Bottom of the lowest band, from local energies, in a face-centred orthorhombic lattice with space group Fdd2

A particle in the infinite continuum has H = −∇² + V, where

V = −6 C₁ + 4 C₂
C₁ = cos(x + y) cos z + cos(x − y) sin z
C₂ = cos 2x cos 2z

The coordinates are the phases bᵢ·r of the conventional cell's reciprocal basis, so ∇² = ∂x² + 1.5∂y² + 2∂z², with energies in units of ħ²b₁²/2m. Reciprocal vectors G = (h, j, l) have integer entries that are all even or all odd, and |G|² = h² + 1.5j² + 2l². Bound the least energy E₀, which is measured from V's mean.

Bounds are rounded outwards (lower ones down, upper ones up). Percentages come from the printed numbers.

Term by term V ≥ −(6×2 + 4×1) = −16, and subdividing the cell proves V ≥ v = −10.9. To improve on E₀ ≥ −10.9, write H = (∇ + ∇S)†·(∇ + ∇S) + ε, with S real and periodic. Here ε = V + ∇²S − |∇S|² is the local energy of exp(−S). The first term is nonnegative and annihilates exp(−S), so min ε ≤ E₀ ≤ max ε (Barta).

Build S from C₁ and C₂. Each symmetrized wave C below has −∇²C = tC, so its coefficient in ∇Cᵢ·∇Cⱼ is that in CᵢCⱼ times (tᵢ + tⱼ − t)/2.

wave | t | size at most
C₁ | 4.5 | 2
C₂ | 12 | 1
C₃ = cos(x + y) sin z − cos(x − y) cos z | 4.5 | 2
C₄ = cos 2x cos 2y | 10 | 1
C₅ = cos 2x sin 2z | 12 | 1
C₆ = cos(3x + y) cos z − cos(3x − y) sin z | 12.5 | 2
C₇ = cos 2y sin 2z | 14 | 1
C₈ = cos 4x | 16 | 1
C₉ = sin 2x sin 2y cos 2z | 18 | 1
C₁₀ = cos(x + y) sin 3z + cos(x − y) cos 3z | 20.5 | 2
C₁₁ = cos(3x + y) cos 3z + cos(3x − y) sin 3z | 28.5 | 2
C₁₂ = cos 4z | 32 | 1
C₁₃ = cos 4x cos 4z | 48 | 1

C₁² = 1/2 + (1/2) C₄ + (1/2) C₅ + (1/2) C₇ − (1/2) C₉, so |∇C₁|² = 9/4 − (1/4) C₄ − (3/4) C₅ − (5/4) C₇ + (9/4) C₉
C₁C₂ = −(1/4) C₃ + (1/4) C₆ + (1/4) C₁₀ + (1/4) C₁₁, so ∇C₁·∇C₂ = −(3/2) C₃ + (1/2) C₆ − (1/2) C₁₀ − (3/2) C₁₁
C₂² = 1/4 + (1/4) C₈ + (1/4) C₁₂ + (1/4) C₁₃, so |∇C₂|² = 3 + C₈ − C₁₂ − 3 C₁₃

For S = s₁C₁ + s₂C₂, ε has mean −2.25 s₁² − 3 s₂², and its terms include C₁ times −6 − 4.5 s₁ and C₂ times 4 − 12 s₂.

The coefficients −4/3 and 1/3 would make ∇²S cancel V. Tuned for a term-by-term estimate, S = −0.28 C₁ + 0.33 C₂ gives
ε = −0.5031 − 4.74 C₁ + 0.04 C₂ − 0.2772 C₃ + 0.0196 C₄ + 0.0588 C₅ + 0.0924 C₆ + 0.098 C₇ − 0.1089 C₈ − 0.1764 C₉ − 0.0924 C₁₀ − 0.2772 C₁₁ + 0.1089 C₁₂ + 0.3267 C₁₃.
The waves add up to at most 11.896 in size, so E₀ ≥ −12.40, which is no better than v.

Tuned for the true minimum, S = −0.62 C₁ + 0.26 C₂ gives
ε = −1.0677 − 3.21 C₁ + 0.88 C₂ − 0.4836 C₃ + 0.0961 C₄ + 0.2883 C₅ + 0.1612 C₆ + 0.4805 C₇ − 0.0676 C₈ − 0.8649 C₉ − 0.1612 C₁₀ − 0.4836 C₁₁ + 0.0676 C₁₂ + 0.2028 C₁₃.
At (0, 0, π/2), ε ≈ −4.86, and subdivision proves −5.15 ≤ ε ≤ 4.9 everywhere.

Since min ε is concave in S, it can be maximized numerically, and then proved by subdivision. The listed waves join S in order of their terms' sizes in the last ε above. The shortfall is measured from the upper end of −3.255 ≤ E₀ ≤ −3.254, which Ritz's method and a Schur complement give in 474 fully symmetric functions (the ground state is positive, so it has that symmetry).

waves in S | rounded coefficients of C₁, C₂ | E₀ ≥ | relative shortfall | time
C₁ and C₂ | −0.61, 0.26 | −5.13 | 58% | 0.1 s
+ C₃, C₁₁ | −0.78, 0.25 | −4.31 | 32% | 1.2 s
+ C₆, C₇, C₉ | −0.89, 0.23 | −3.95 | 21% | 4.4 s
+ C₄, C₅, C₈, C₁₀, C₁₂, C₁₃ | −0.83, 0.29 | −3.76 | 16% | 1.0 s
+ 13 more from the previous row's ε | −0.87, 0.32 | −3.54 | 8.8% | 1.5 s

Add one wave to C₁ and C₂ and optimize again, for six of the eleven others. C₃ with a rounded coefficient of −0.14 gives E₀ ≥ −4.65 (removing 26% of the shortfall), C₆ with 0.024 gives −4.87 (14%), C₇ with 0.054 gives −4.87 (14%), C₁₀ with −0.017 gives −4.81 (17%) and C₁₁ with −0.030 gives −4.66 (25%). C₉ removes little or nothing.

Second-order perturbation theory gives −6²×(1/2)/4.5 − 4²×(1/4)/12 ≈ −4.333, which is provably too low, by about 33% of |E₀|.